Pairing of 24 active protons in the orbits above ²⁰⁸Pb: quasi-spin bounds

Above a frozen core, the model keeps four levels (h9/2, f7/2, i13/2, f5/2) at ε = 0, 0.9, 1.6, 2.8 MeV, with room for Ω = 5, 4, 7, 3 time-reversed pairs. All 24 protons are paired (seniority 0). With p_j pairs in level j, and S₊ = Σ S_j₊ creating a pair in any state,
H = 1.8 p₂ + 3.2 p₃ + 5.6 p₄ − G S₊S₋, G = 0.8 MeV.
Bound the lowest energy E in this sector.

Bounds are rounded outwards (lower ones down, upper ones up), and the terms that go into them to the safe side. Gaps come from the printed numbers, unless stated otherwise.

The levels are quasi-spins 5/2, 2, 7/2, 3/2, with S_j₊S_j₋ = p_j(Ω_j − p_j + 1). The Fermi sea p = (5, 4, 3, 0) gives E ≤ 16.8 − 0.8·(5·1 + 4·1 + 3·5) = −2.4. The total quasi-spin is ≤ 19/2, so its Casimir gives S₊S₋ ≤ 12·8 = 96 and E ≥ 16.8 − 0.8·96 = −60. The state φ that attains 96 fills each level to 12/19, and has energy (12/19)·46.4 − 76.8 ≤ −47.4.

Cauchy–Schwarz. Here the hole ordering S₊S₋ = S₋S₊ + 5 does better. With weights w = 0.25, 0.2, 0.36, 0.19 of sum 1, S₋S₊ ≤ Σ S_j₋S_j₊/w_j, so H ≥ Σ f_j(p_j) − 4 with convex f_j:
f₁ = −(0.8/0.25)(p + 1)(5 − p), increments −9.6, −3.2, 3.2, 9.6, 16.0
f₂ = 1.8 p − (0.8/0.2)(p + 1)(4 − p), increments −6.2, 1.8, 9.8, 17.8
f₃ = 3.2 p − (0.8/0.36)(p + 1)(7 − p), increments −7.9, −3.5, 1.0, 5.4, 9.9, 14.3, 18.8
f₄ = 5.6 p − (0.8/0.19)(p + 1)(3 − p), increments 1.4, 9.8, 18.2
The 12 smallest increments end at 9.8 (next: 9.8) and give p = (4, 3, 4, 1), so E ≥ −16 − 10.6 − 20.54 − 11.25 − 4 ≥ −62.4.

Pair vibrations (RPA). Close the lowest three levels, with 16 pairs and energy 29.6. Let b = S_j₋/√Ω_j above and S_j₊/√Ω_j below. Then b†b is at most the number of excitations and [b, b†] ≤ 1, so Bogoliubov's sum of squares for true bosons, if stable, still bounds H from below. Give the bosons the coupling 0.081, and bound the other 0.719 of G by the Casimir. The modes solve
5/z + 4/(z − 1.8) + 7/(z − 3.2) + 3/(5.6 − z) = 1/0.081.
At z = 4.15 the left side is at most 1.2049 + 1.7022 + 7.3685 + 2.0690 < 1/0.081, so this chemical potential is stable, and the roots below that are ≤ 0.3, 2.07 and 4.15. Their shifts from the closed levels give the zero-point energy, and the four missing pairs count at the chemical potential, so E ≥ 29.6 − 4·4.15 − (0.3 − 0) − (2.07 − 1.8) − (4.15 − 3.2) − 0.719·96 ≥ −57.6.

Two-level pieces. Write H as a sum of three pieces, each with one step of the spectrum and a share of G, so that E is at least the sum of their minima. With q pairs above level k, a piece is tridiagonal in q, for two quasi-spins that Perron–Frobenius makes maximal.
k | piece | quasi-spins | q | lowest ≥
1 | 1.8 q − 0.248 S₊S₋ | 5/2, 7 | 7 to 12 | −8.477
2 | 1.4 q − 0.232 S₊S₋ | 9/2, 5 | 3 to 10 | −13.944
3 | 2.4 q − 0.32 S₊S₋ | 8, 3/2 | 0 to 3 | −26.797
Piece 1 has diagonal (−2.528, −1.472, 0.576, 3.616, 7.648, 12.672) and off-diagonal −0.248·(√280, √432, √450, √352, √180). Shifted by 8.477, its pivots are 5.95, 4.11, 2.59, 1.40, 0.678, 4.8 > 0.
Piece 2 has diagonal (−3.456, −4.608, −4.832, −4.128, −2.496, 0.064, 3.552, 7.968) and off-diagonal −0.232·(√252, √480, √630, √672, √600, √432, √210). Shifted by 13.944, its pivots are 10.5, 8.04, 5.90, 4.07, 2.56, 1.38, 0.664, 4.9 > 0.
Piece 3 has diagonal (−19.2, −19.68, −18.88, −16.8) and off-diagonal −0.32·(√180, √264, √210). Shifted by 26.797, its pivots are 7.60, 4.69, 2.15, 0.013 > 0.
Summing all three, E ≥ −49.22.

Barta. No off-diagonal element of H is positive, so E is at least the least local energy Hψ/ψ of any ψ > 0. With the amplitude Π x_j^p_j on each placement of the 12 pairs, Hψ/ψ = Σ 2ε_j p_j − G[12 + (Σ p_j/x_j)(Σ (Ω_j − p_j) x_j)]. For x = 1, 0.8997, 0.8202, 0.6911, the five lowest of the 86 fillings p and the highest are
(0, 2, 7, 3): 42.8 − 0.8·(12 + 15.09838·6.7994) ≥ −48.928
(2, 0, 7, 3): 39.2 − 0.8·(12 + 14.87541·6.5988) ≥ −48.928
(5, 4, 3, 0): 16.8 − 0.8·(12 + 13.1036·5.3541) ≥ −48.927
(5, 4, 0, 3): 24 − 0.8·(12 + 13.7869·5.7414) ≥ −48.925
(5, 0, 4, 3): 29.6 − 0.8·(12 + 14.21777·6.0594) ≥ −48.921
(1, 4, 7, 0): 29.6 − 0.8·(12 + 13.98044·6.0733) ≥ −47.926
So E ≥ −48.928.

The projected BCS state (S₁₊ + 0.89 S₂₊ + 0.81 S₃₊ + 0.69 S₄₊)¹²|0⟩/12! has a squared norm of about 1225, the t¹² coefficient of (1 + t)⁵ (1 + 0.7921 t)⁴ (1 + 0.6561 t)⁷ (1 + 0.4761 t)³. It has ⟨p⟩ ≈ 3.54, 2.62, 4.26, 1.58 and, from unrounded values, Σ 2ε_j⟨p_j⟩ ≤ 27.185 and ⟨S₊S₋⟩ ≥ 94.6734, so E ≤ 27.185 − 0.8·94.6734 ≤ −48.553. Barta's least and greatest local energies Hψ/ψ for a converged ψ > 0 (86 components, 10 ms) give −48.555 ≤ E ≤ −48.554, with ⟨p⟩ ≈ 3.54, 2.62, 4.27, 1.57. That upper bound is a gain of 46.154 MeV on the sea, of which this projected state misses 0.0022%.

The column G = 0.8 gives the gap from each lower bound above to −48.554, as a share of that gain. The other two use their own gains, and retuned, unrounded bounds.
method | G = 0.2 | G = 0.8 | G = 3.2 | time
Casimir | 144% | 25% | 5.6% | <1 ms
Cauchy–Schwarz | 63% | 30% | 27% | 30 ms
bosons | 101% | 20% | 4.5% | 70 ms
two-level pieces | 31% | 1.4% | 0.076% | 30 ms
Barta | 17% | 0.81% | 0.044% | 60 ms